Critical couplings of the Yukawa potential in two dimensions, from Birman–Schwinger traces

In the continuum in two dimensions, H = −∇² − g v(r) (ħ = 1, mass ½), with v(r) = e^(−r)/r. Bound states with |m| = 1 appear at couplings g₁ < g₂ < …. Bound the first two from the sums Tₙ = Σⱼ gⱼ⁻ⁿ, then repeat for |m| = 2 and for |m| = 3.

Bounds are rounded outwards (lower ones down, upper ones up). Percentages come from the printed numbers.

At zero energy the radial function is r f, with f″ + 3f′/r = −g v f and f(0) = 1. It decays when the Jost function D(g) = f(∞) vanishes. Expanding f = Σ(−g)ⁿfₙ gives f₀ = 1 and fₙ₊₁(r) = ∫₀^r s v(s) [1 − (s/r)²] fₙ(s) ds/2, and these nested integrals were enclosed with piecewise Taylor polynomials in 0.3 s. With D = Σ(−g)ⁿdₙ:

d₁ = ∫ r v dr/2 = 1/2 = 0.5
d₂ ≈ 0.09657359, d₃ ≈ 0.01008864, d₄ ≈ 0.0006634890, d₅ ≈ 0.00003003941, d₆ ≈ 9.938666×10⁻⁷

Decimals are shown rounded, and later steps use unrounded values. D is the determinant Π(1 − g/gⱼ) of a positive kernel, so T₁ = d₁, T₂ = d₁T₁ − 2d₂, and so on by Newton's identities:

T₂ ≈ 0.25000000 − 0.19314718 ≈ 0.05685282
T₃ ≈ 0.02842641 − 0.04828680 + 0.03026591 ≈ 0.01040552
T₄ ≈ 0.005202760 − 0.005490481 + 0.005044318 − 0.002653956 ≈ 0.002102641
T₅ ≈ 0.0004384418, T₆ ≈ 0.00009247413

Positivity means Tₙ^(−1/n) < g₁ < Tₙ₋₁/Tₙ. By Bonferroni's inequalities, the first zero of D cut off at order n is a lower bound for odd n and an upper one for even n. A validated node count gives 4.70642 < g₁ < 4.70643, and brackets give each printed bound's relative error, from the middle of that interval.

n | Tₙ^(−1/n) | Tₙ₋₁/Tₙ | zero at order n
1 | 2.00 (58%) | none | 2.00 (58%)
2 | 4.19 (11%) | 8.80 (87%) | none
3 | 4.58 (2.7%) | 5.47 (16%) | 3.50 (26%)
4 | 4.669 (0.80%) | 4.95 (5.2%) | none
5 | 4.694 (0.26%) | 4.796 (1.9%) | 4.54 (3.5%)
6 | 4.7025 (0.083%) | 4.742 (0.76%) | 4.733 (0.56%)

Four traces also define a 2×2 Ritz problem, (T₁ − gT₂)(T₃ − gT₄) = (T₂ − gT₃)², or g² − 40.80674g + 174.9051 = 0. Its roots G₁ ≈ 4.86656 and G₂ ≈ 35.940 give g₁ ≤ 4.87, 1.5 times closer than T₃/T₄, and g₂ ≤ 36.0. Taking G₂⁻⁴ ≈ 5.99×10⁻⁷ out of T₄ raises that trace's bound from 4.66991 to g₁ ≥ 4.67024, which removes 0.90% of its error. Taking G₁⁻³ ≈ 0.0086763 out of T₃ gives g₂ ≥ 8.3, which is 27% below the node count's g₂ ≈ 11.429.

For |m| = 2, the kernel is [1 − (s/r)⁴]/4:
d₁ = ∫ r v dr/4 = 1/4 = 0.25
d₂ ≈ 0.02745346, d₃ ≈ 0.001787019, d₄ ≈ 0.00007838070
T₂ ≈ 0.062500000 − 0.054906924 ≈ 0.007593076
T₃ ≈ 0.00189826910 − 0.00686336545 + 0.00536105792 ≈ 0.0003959616
T₄ ≈ 0.00009899039 − 0.00020845623 + 0.00044675483 − 0.00031352281 ≈ 0.00002376618
Then g² − 123.9809g + 1746.119 = 0, so 14.32 ≤ g₁ ≤ 16.3 and, from T₃, 18.3 ≤ g₂ ≤ 107.8.

For |m| = 3, the kernel is [1 − (s/r)⁶]/6:
d₁ = ∫ r v dr/6 = 1/6 ≈ 0.1666667
d₂ ≈ 0.01274675, d₃ ≈ 0.0005994893, d₄ ≈ 0.00001959676
T₂ ≈ 0.027777778 − 0.025493505 ≈ 0.002284273
T₃ ≈ 0.000380712191 − 0.002124458719 + 0.001798467984 ≈ 0.00005472146
T₄ ≈ 9.1202426×10⁻⁶ − 0.0000291170640 + 0.0000999148880 − 0.0000783870404 ≈ 1.531026×10⁻⁶
Then g² − 258.8720g + 7760.533 = 0, so 28.4 ≤ g₁ ≤ 34.7 and, from T₄, 33.0 ≤ g₂ ≤ 225.

In these two cases node counts give g₁ ≈ 14.811 and 30.336, and g₂ ≈ 25.407 and 44.789, so g₂/g₁ goes from 2.43 to 1.72 and 1.48. Bargmann's 1/T₁ now falls short of g₁ by 73% and 80%, and T₂^(−1/2) by 23% and 31%. These intervals don't order the second |m| = 1 level and the first |m| = 3 level, which the node count puts at g ≈ 11.429 and 30.336.